Testing seven moments of three qubits

X, Y, Z are Pauli matrices. Does any state have these means?
  (a) ⟨X₂⟩ = −0.4, ⟨Z₃⟩ = 1, ⟨Y₁Y₂⟩ = 0.5, ⟨Y₁Y₃⟩ = 0, ⟨Y₂Y₃⟩ = 0, ⟨Y₁X₂Y₃⟩ = −0.4, ⟨Y₁Y₂Z₃⟩ = 0.7
  (b) ⟨X₂⟩ = 0.4, ⟨Z₃⟩ = 0.2, ⟨Y₁Y₂⟩ = 0.4, ⟨Y₁Y₃⟩ = 0, ⟨Y₂Y₃⟩ = 0.4, ⟨Y₁X₂Y₃⟩ = −0.4, ⟨Y₁Y₂Z₃⟩ = 0.4
  (c) ⟨X₂⟩ = 0.6, ⟨Z₃⟩ = −0.3, ⟨Y₁Y₂⟩ = 0.1, ⟨Y₁Y₃⟩ = 0.9, ⟨Y₂Y₃⟩ = 0.4, ⟨Y₁X₂Y₃⟩ = 0.7, ⟨Y₁Y₂Z₃⟩ = −0.2
  (d) ⟨X₂⟩ = 0.3, ⟨Z₃⟩ = 0, ⟨Y₁Y₂⟩ = 0.6, ⟨Y₁Y₃⟩ = −0.5, ⟨Y₂Y₃⟩ = −0.7, ⟨Y₁X₂Y₃⟩ = −0.9, ⟨Y₁Y₂Z₃⟩ = −0.4

(a) For A = x₁·iY₁Z₂ + x₂·Y₁Y₂ + x₃·iY₂X₃ + x₄·Y₁Y₃ + x₅·Y₂Y₃ with real x, every state has ⟨A†A⟩ = xᵀMx ≥ 0. Here Mᵢⱼ is the real part of ⟨Oᵢ†Oⱼ⟩, for the operators O in A:
  M₁₁ = 1; M₁₂ = −⟨X₂⟩; M₁₃ = 0; M₁₄ = 0; M₁₅ = −⟨Y₁X₂Y₃⟩
  M₂₂ = 1; M₂₃ = 0; M₂₄ = ⟨Y₂Y₃⟩; M₂₅ = ⟨Y₁Y₃⟩
  M₃₃ = 1; M₃₄ = ⟨Y₁Y₂Z₃⟩; M₃₅ = ⟨Z₃⟩
  M₄₄ = 1; M₄₅ = ⟨Y₁Y₂⟩
  M₅₅ = 1
With the given numbers, M = [[1, 0.4, 0, 0, 0.4], [0.4, 1, 0, 0, 0], [0, 0, 1, 0.7, 1], [0, 0, 0.7, 1, 0.5], [0.4, 0, 1, 0.5, 1]]. No principal 2 × 2 minor is negative. Completing squares,
  10xᵀMx = (2/5)(2x₁ + 5x₂)² + (2/105)(21x₁ + 10x₅)² + (1/10)(10x₃ + 7x₄ + 10x₅)² + (1/510)(51x₄ − 20x₅)² − (320/119)x₅².

The squared forms are independent, so a negative coefficient makes xᵀMx negative for some x, and no state has these means. For example, A = iY₁Z₂ + 2iY₂X₃ − 2Y₂Y₃ demands 9 + 4⟨Y₁X₂Y₃⟩ − 8⟨Z₃⟩ ≥ 0, but 9 + 4·(−0.4) − 8 = −0.6.

(b) With the given numbers, M = [[1, −0.4, 0, 0, 0.4], [−0.4, 1, 0, 0.4, 0], [0, 0, 1, 0.4, 0.2], [0, 0.4, 0.4, 1, 0.4], [0.4, 0, 0.2, 0.4, 1]]. Completing squares,
  5xᵀMx = (1/5)(5x₁ − 2x₂ + 2x₅)² + (1/5)(5x₃ + 2x₄ + x₅)² + (4/25)(x₂ + 2x₄ + 5x₅)² + (1/2225)(42x₂ + 89x₄)² + (289/89)x₂².

No square has a negative coefficient, which proves nothing by itself. But the means are those of |↑↑↑⟩ + 2|↑↓↑⟩ − 2|↑↓↓⟩ + |↓↑↑⟩ (with Z = 1 on ↑), of squared norm 10.

(c) With the given numbers, M = [[1, −0.6, 0, 0, −0.7], [−0.6, 1, 0, 0.4, 0.9], [0, 0, 1, −0.2, −0.3], [0, 0.4, −0.2, 1, 0.1], [−0.7, 0.9, −0.3, 0.1, 1]]. Completing squares,
  10xᵀMx = (1/10)(10x₁ − 6x₂ − 7x₅)² + (1/10)(8x₂ + 5x₄ + 6x₅)² + (1/6)(−6x₃ − 4x₄ + 3x₅)² + (2x₃ − 3x₄)² − (25/6)x₄².

No state has these means: A = 3Y₁Y₂ − iY₂X₃ − Y₁Y₃ − 3Y₂Y₃ demands 20 − 6⟨Y₂Y₃⟩ − 18⟨Y₁Y₃⟩ + 2⟨Y₁Y₂Z₃⟩ + 6⟨Z₃⟩ + 6⟨Y₁Y₂⟩ ≥ 0, but 20 − 6·0.4 − 18·0.9 + 2·(−0.2) + 6·(−0.3) + 6·0.1 = −0.2.

(d) With the given numbers, M = [[1, −0.3, 0, 0, 0.9], [−0.3, 1, 0, −0.7, −0.5], [0, 0, 1, −0.4, 0], [0, −0.7, −0.4, 1, 0.6], [0.9, −0.5, 0, 0.6, 1]]. Completing squares,
  10xᵀMx = (2/5)(5x₃ − 2x₄)² + (1/10)(10x₁ − 3x₂ + 9x₅)² + (1/190)(−23x₂ + 60x₄ + 19x₅)² + (5/456)(24x₂ + x₄)² − (1267/120)x₄².

No state has these means: A = 2iY₁Z₂ + Y₁Y₂ + iY₂X₃ + 2Y₁Y₃ − 2Y₂Y₃ demands 14 − 4⟨X₂⟩ + 8⟨Y₁X₂Y₃⟩ + 4⟨Y₂Y₃⟩ − 4⟨Y₁Y₃⟩ + 4⟨Y₁Y₂Z₃⟩ − 4⟨Z₃⟩ − 8⟨Y₁Y₂⟩ ≥ 0, but 14 − 4·0.3 + 8·(−0.9) + 4·(−0.7) − 4·(−0.5) + 4·(−0.4) − 8·0.6 = −1.6.